A band-filling lower bound for the attractive Hubbard model on the zigzag ladder at n = 1

Spin-½ electrons move on an infinite one-dimensional lattice. The bonds are of two types:
  α (first neighbours): j–(j+1)
  β (second neighbours): j–(j+2)
Each site has four bonds.

  H = −Σ_bonds t T_ij + Σ_sites U d_i,

with T_ij = Σ_σ (c†_iσ c_jσ + h.c.), n_i = n_i↑ + n_i↓ and d_i = n_i↑ n_i↓. Here t = 1 and U = −4. There is n = 1 electron per site, and e is the ground-state energy per site. How well does Pauli's principle for the Hubbard operators bound e?

Bounds are rounded outwards (lower ones down, upper ones up). Gaps and percentages come from the printed numbers.

All sites are equivalent, so a ground state averaged over lattice symmetries and spin rotations has ⟨n_iσ⟩ = 1/2. Split c_σ into ξ_σ = c_σ(1 − n_−σ) and η_σ = c_σ n_−σ. Their mean anticommutators are 1/2 and 1/2, with no cross term. On a site Σ_σ η†η = 2d and ξ†η = 0, so for any μ and λ, H − μN is a quadratic form in (ξ, η). Each level ε of the hopping matrix gives it the block [[ε − μ, ε − λ], [ε − λ, ε − μ − 2]]. Since 0 ≤ A†A ≤ {A, A†} for any sum A of these operators, the matching block of occupations lies between 0 and diag(1/2, 1/2). Its least energy f is the sum of the negative eigenvalues of that diagonal matrix times the form's block. They solve E² − τE + D = 0, with τ the product's trace and D its determinant. With both spins,
  e ≥ μ + 2 avg f(ε),
where avg is the mean over the levels.

The band is ε = −2 cos k − 2 cos 2k. Let w sum the products of t over the walks of j steps from the origin to each site. By j:
    1: 1 on (−2), (−1), (1), (2). Σw² = 4.
    2: 4 on (0); 2 on (−3), (−1), (1), (3); 1 on (−4), (−2), (2), (4). Σw² = 36.
    3: 9 on (−2), (−1), (1), (2); 6 on (0); 4 on (−3), (3); 3 on (−5), (−4), (4), (5); 1 on (−6), (6). Σw² = 430.
    4: 36 on (0); 28 on (−1), (1); 24 on (−3), (3); 22 on (−2), (2); 17 on (−4), (4); 8 on (−5), (5); 6 on (−6), (6); 4 on (−7), (7); 1 on (−8), (8). Σw² = 5796.
    5: 110 on (−1), (1); 105 on (−2), (2); 100 on (0); 75 on (−3), (3); 60 on (−4), (4); 51 on (−5), (5); 30 on (−6), (6); 15 on (−7), (7); 10 on (−8), (8); 5 on (−9), (9); 1 on (−10), (10). Σw² = 82404.
    6: 430 on (0); 390 on (−1), (1); 345 on (−2), (2); 326 on (−3), (3); 261 on (−4), (4); 180 on (−5), (5); 136 on (−6), (6); 96 on (−7), (7); 51 on (−8), (8); 26 on (−9), (9); 15 on (−10), (10); 6 on (−11), (11); 1 on (−12), (12). Σw² = 1203246.
The moment M_j = avg ε^j is (−1)^j w at the start, and M_2j = Σw². These and longer walks give M_1 = 0, M_2 = 4, M_3 = −6, M_4 = 36, M_5 = −100, M_6 = 430, M_7 = −1470 and M_8 = 5796.

A site's |t| add up to 4, so x = ε/4 lies in [−1, 1], and any polynomial p(x) ≤ f there gives a bound. It suffices that p ≤ 0, p ≤ τ and p² − τp + D ≥ 0, which exact root isolation confirms. The mean of x^j is M_j/4^j, shown rounded where it is long.
  μ = −1.1, λ = 0: τ = ε + 0.1, D = 0.05ε − 0.2475, p = −1.79x² + 2x − 0.621, and −1.1 + 2(−0.621 − 1.79 × 0.25) gives e ≥ −3.2370.
  μ = −0.4, λ = 0.6: τ = ε − 0.6, D = −0.25, p = −0.037x⁴ − 1.15x³ − 2.019x² + 2.813x − 0.936, and −0.4 + 2(−0.936 − 2.019 × 0.25 − 1.15 × (−0.093750) − 0.037 × 0.14063) gives e ≥ −3.0763.
  μ = −0.6, λ = 0.4: τ = ε − 0.4, D = −0.25, p = −1.11x⁶ + 0.448x⁵ + 2.513x⁴ − 0.822x³ − 2.927x² + 2.584x − 0.759, and −0.6 + 2(−0.759 − 2.927 × 0.25 − 0.822 × (−0.093750) + 2.513 × 0.14063 + 0.448 × (−25/256) − 1.11 × 0.10498) gives e ≥ −3.0412.
For the last, with each entry rounded from its exact value:
ε | τ | D | roots | f | p
−4 | −4.400 | −0.250 | −4.456, 0.056 | −4.456 | −4.493
−3 | −3.400 | −0.250 | −3.472, 0.072 | −3.472 | −3.505
−2 | −2.400 | −0.250 | −2.500, 0.100 | −2.500 | −2.554
−1 | −1.400 | −0.250 | −1.560, 0.160 | −1.560 | −1.566
0 | −0.400 | −0.250 | −0.739, 0.339 | −0.739 | −0.759
1 | 0.600 | −0.250 | −0.283, 0.883 | −0.283 | −0.299
2 | 1.600 | −0.250 | −0.143, 1.743 | −0.143 | −0.148
3 | 2.600 | −0.250 | −0.093, 2.693 | −0.093 | −0.110
4 | 3.600 | −0.250 | −0.068, 3.668 | −0.068 | −0.073

Upper bounds come from trial states. Uncorrelated sites, filled at random so as to minimize just the on-site terms, have energy −2. A BCS state (on-site pair amplitudes up to 0.36) gives e ≤ −2.7839. Matrix-product states of bond dimension 16, 40 and 100 give e ≤ −2.8078, −2.8391 and −2.8458. A gap is the distance from a lower bound to −2.8458, relative to the energy −2 + 2.8458 = 0.8458 gained over the uncorrelated sites.

Higher degrees use longer walks:
highest degree allowed | μ | λ | lower bound | gap | seconds
2 | −1.1 | 0 | −3.2370 | 46% | 0.2
4 | −0.4 | 0.6 | −3.0763 | 27% | 0.2
6 | −0.6 | 0.4 | −3.0412 | 23% | 0.2
8 | −0.77 | 0.45 | −3.0100 | 19% | 0.2
12 | −0.65 | 0.44 | −3.0073 | 19% | 0.4
16 | −0.64 | 0.45 | −3.0065 | 19% | 0.4
24 | −0.45 | 0.45 | −3.0064 | 19% | 2

Bounding the two parts of H separately gives −1.6006 for the free band (at degree 24) and −2 for the on-site term, or −3.6006 together, a gap of 89%. The table's last row closes 79% of that. With λ = μ, so that no multiple of ξ†η = 0 is added to H − μ Σ c†c, degree 24 gives −3.2872 in place of −3.0064.

Anderson's bound instead spreads one cell of H − μN over equivalent terms of an operator h on the sites 0 1 2 3 4 5, numbered from 1, and takes its lowest level over all particle numbers. The best weights, at μ = −1.61, round to
  h = −0.17(T_12 + T_56)/2 − 0.5(T_23 + T_45)/2 − 0.33 T_34 − 0.41(T_13 + T_46)/2 − 0.59(T_24 + T_35)/2 − 0.15(d_1 + d_6)/2 − 0.77(d_2 + d_5)/2 − 3.08(d_3 + d_4)/2 + 0.34(n_2 + n_5)/2 + 1.27(n_3 + n_4)/2.
With 0, 1, 2, … electrons the lowest levels are about 0.00, −0.41, −1.15, −1.24, −1.397, −1.370, −1.410, −1.382, −1.401, −1.16, −1.12, −0.81, −0.78. The proved minimum gives e ≥ −1.4101 − 1.61 = −3.0201. A separate certificate, not shown, has less rounded coefficients, and its own minimum over all particle numbers gives −3.0200.
Below, U varies, and new upper bounds are from mean-field states.
U | separate parts | degree 24 | cluster | upper bound
−1 | −2.1006 | −1.8886 | −2.0278 | −1.8415
−2 | −2.6006 | −2.2323 | −2.3336 | −2.1091
−4 | −3.6006 | −3.0064 | −3.0200 | −2.8458
−8 | −5.6006 | −4.7243 | −4.6315 | −4.4643
−16 | −9.6006 | −8.4456 | −8.3270 | −8.2452
The cluster beats the degree-24 bound at U = −8 and −16.

Result: −3.0064 ≤ e ≤ −2.8458, a gap of 19%. The lower bound comes from band filling at degree 24, by a separate certificate that is not shown. The best mean-field energy found, −2.7839, is too high by 0.0619 to 0.2225.